Lowest level of a polyomino of 16 squares with free and attractive walls

· · · A B · ·
· C D E F G H
I J K L M · ·
· N O P · · ·

In the union of these 16 unit squares, a particle has the energy ∫|∇ψ|² + ∮αψ², so that ∂ψ/∂n + αψ = 0 on the boundary. Here α = −2 along the left of N, the top of AB and the right of M; and α = 0 (free, or Neumann) on every other wall. Bound the lowest eigenvalue λ, in the continuum. Which shared edges matter most to the lower bound?

Bounds are rounded outwards (lower ones down, upper ones up). Gaps and losses come from the printed bounds.

A constant ψ gives λ ≤ (−2×4)/16 = −1/2. Along a straight run of squares, the energy per unit probability is at least the lowest level of an interval with the same length and end coefficients.

direction | runs | length | α at the ends | level ≥
along x | AB | 2 | 0, 0 | 0
along x | CDEFGH | 6 | 0, 0 | 0
along x | IJKLM | 5 | −2, 0 | −4.0001
along x | NOP | 3 | −2, 0 | −4.0001
along y | AELP | 4 | −2, 0 | −4.0001
along y | BFM | 3 | −2, 0 | −4.0001
along y | CJN, DKO | 3 | 0, 0 | 0
along y | G, H, I | 1 | 0, 0 | 0

No square's two runs are cheaper than L's, so slicing gives λ ≥ −8.0002.

From above, try a piecewise bilinear ψ with these corner values:

 ·  ·  · 16 16 16  ·  ·
 ·  0  0  1  2  1  0  0
 0  0  0  0  0  0  0  0
 0  0  0  0  0  0  ·  ·
 ·  0  0  0  0  ·  ·  ·

Summed over A to P, ∫|∇ψ|² = (1264 + 1264 + 0 + 4 + 16 + 16 + 4 + 0 + 0 + 0 + 0 + 0 + 0 + 0 + 0 + 0)/6 = 428 and ∫ψ² = (3388 + 3388 + 0 + 4 + 28 + 28 + 4 + 0 + 0 + 0 + 0 + 0 + 0 + 0 + 0 + 0)/36 = 190. The integral of ψ² is 512 where α = −2. So λ ≤ −298/95 ≤ −3.136.

Hersch's method gives each shared edge its own number p, and adds p∫ψ² over that edge to the energy on one side and −p∫ψ² on the other, which changes nothing in total. Each square then separates into intervals with these Robin coefficients at their ends (α at walls), and λ is at least the lowest square's level. The table gives each interval's two coefficients and its ground state, with rounded constants and coordinates measured within the square, and adds up the exact levels, each rounded down.

square | x ends: ground state | y ends: ground state | level ≥
A | (0, 0): 1 | (2.2, −2): sinh(2.00y + 1.5) | −3.9858
B | (0, 0): 1 | (2.2, −2): sinh(2.00y + 1.5) | −3.9858
C | (0, −2): cosh(2.07x) | (0.6, 0): cos(0.705(1−y)) | −4.2657 + 0.4971 = −3.7686
D | (2, −2.2): cosh(2.20x + 1.5) | (2, 0): cos(1.08(1−y)) | −4.8515 + 1.1596 = −3.6919
E | (2.2, −0.1): sin(1.03x + 0.44) | (1.8, −2.2): cosh(2.21y + 1.1) | 1.0708 − 4.8639 = −3.7931
F | (0.1, 1.9): sin(1.12(1−x) + 0.53) | (−0.2, −2.2): cosh(2.26y − 0.089) | 1.2654 − 5.0995 = −3.8341
G | (−1.9, 1.9): exp(−1.9x) | (0, 0): 1 | −3.6100
H | (−1.9, 0): cosh(1.97(1−x)) | (0, 0): 1 | −3.8993
I | (0, −1.9): cosh(1.97x) | (0, 0): 1 | −3.8993
J | (1.9, −1.7): sinh(1.69x + 1.4) | (−0.3, −0.6): cosh(1.00y − 0.31) | −2.8677 − 1.0024 = −3.8701
K | (1.7, −0.5): sin(0.499x + 0.29) | (1.5, −2): cosh(2.01y + 0.96) | 0.2487 − 4.0420 = −3.7933
L | (0.5, −0.8): cosh(0.880x + 0.65) | (2.1, −1.8): sinh(1.79y + 1.3) | −0.7737 − 3.2117 = −3.9854
M | (0.8, −2): cosh(2.03x + 0.42) | (0, 0.2): cos(0.433y) | −4.1218 + 0.1873 = −3.9345
N | (−2, 0.1): cosh(2.06(1−x) + 0.049) | (0, 0.3): cos(0.522y) | −4.2431 + 0.2722 = −3.9709
O | (−0.1, −0.9): cosh(1.15x − 0.087) | (0, −1.5): cosh(1.62y) | −1.3139 − 2.6303 = −3.9442
P | (0.9, 0): cos(0.827(1−x)) | (0, −2.1): cosh(2.16y) | 0.6845 − 4.6525 = −3.9680

Hence λ ≥ −3.9858, set by A and B. Subdividing tightens this. Each row below uses the optimal p on its grid for the lower bound, and Rayleigh–Ritz with piecewise biquadratic functions for the upper one. Graded parts grow as 1:3:5:… from both ends.

parts per side | numbers p | functions | lower | upper | gap/(−upper) | time
1 | 21 | 87 | −3.9826 | −3.9058 | 2.0% | 6 ms
2 equal | 106 | 301 | −3.9779 | −3.9660 | 0.30% | 10 ms
4 graded | 468 | 1113 | −3.9744 | −3.9715 | 0.073% | 30 ms
8 graded | 1960 | 4273 | −3.97330 | −3.97273 | 0.014% | 0.1 s
16 graded | 8016 | 16737 | −3.97298 | −3.97284 | 0.0035% | 0.7 s

The undivided squares give −3.983 with optimal p. Here one edge at a time is held at p = 0, a plain Neumann cut, and the others are re-optimized.

edge | size of its best p | λ ≥ | loss
A–E | 2.26 | −4.120 | 0.137
B–F | 2.23 | −4.119 | 0.136
F–G | 1.99 | −3.994 | 0.011
D–E | 2.27 | −3.993 | 0.010
E–L | 1.78 | −3.984 | 0.001
F–M | 0.14 | −3.984 | 0.001
D–K | 2.07 | −3.984 | 0.001
G–H or I–J | 1.92 | −3.983 | <0.001
L–M | 0.82 | −3.983 | <0.001
C–D | 2.06 | −3.983 | <0.001
J–N | 0.29 | −3.983 | <0.001
L–P | 2.09 | −3.983 | <0.001
E–F | 0.06 | −3.983 | <0.001
J–K | 1.72 | −3.983 | <0.001

No other edge costs more than the last row.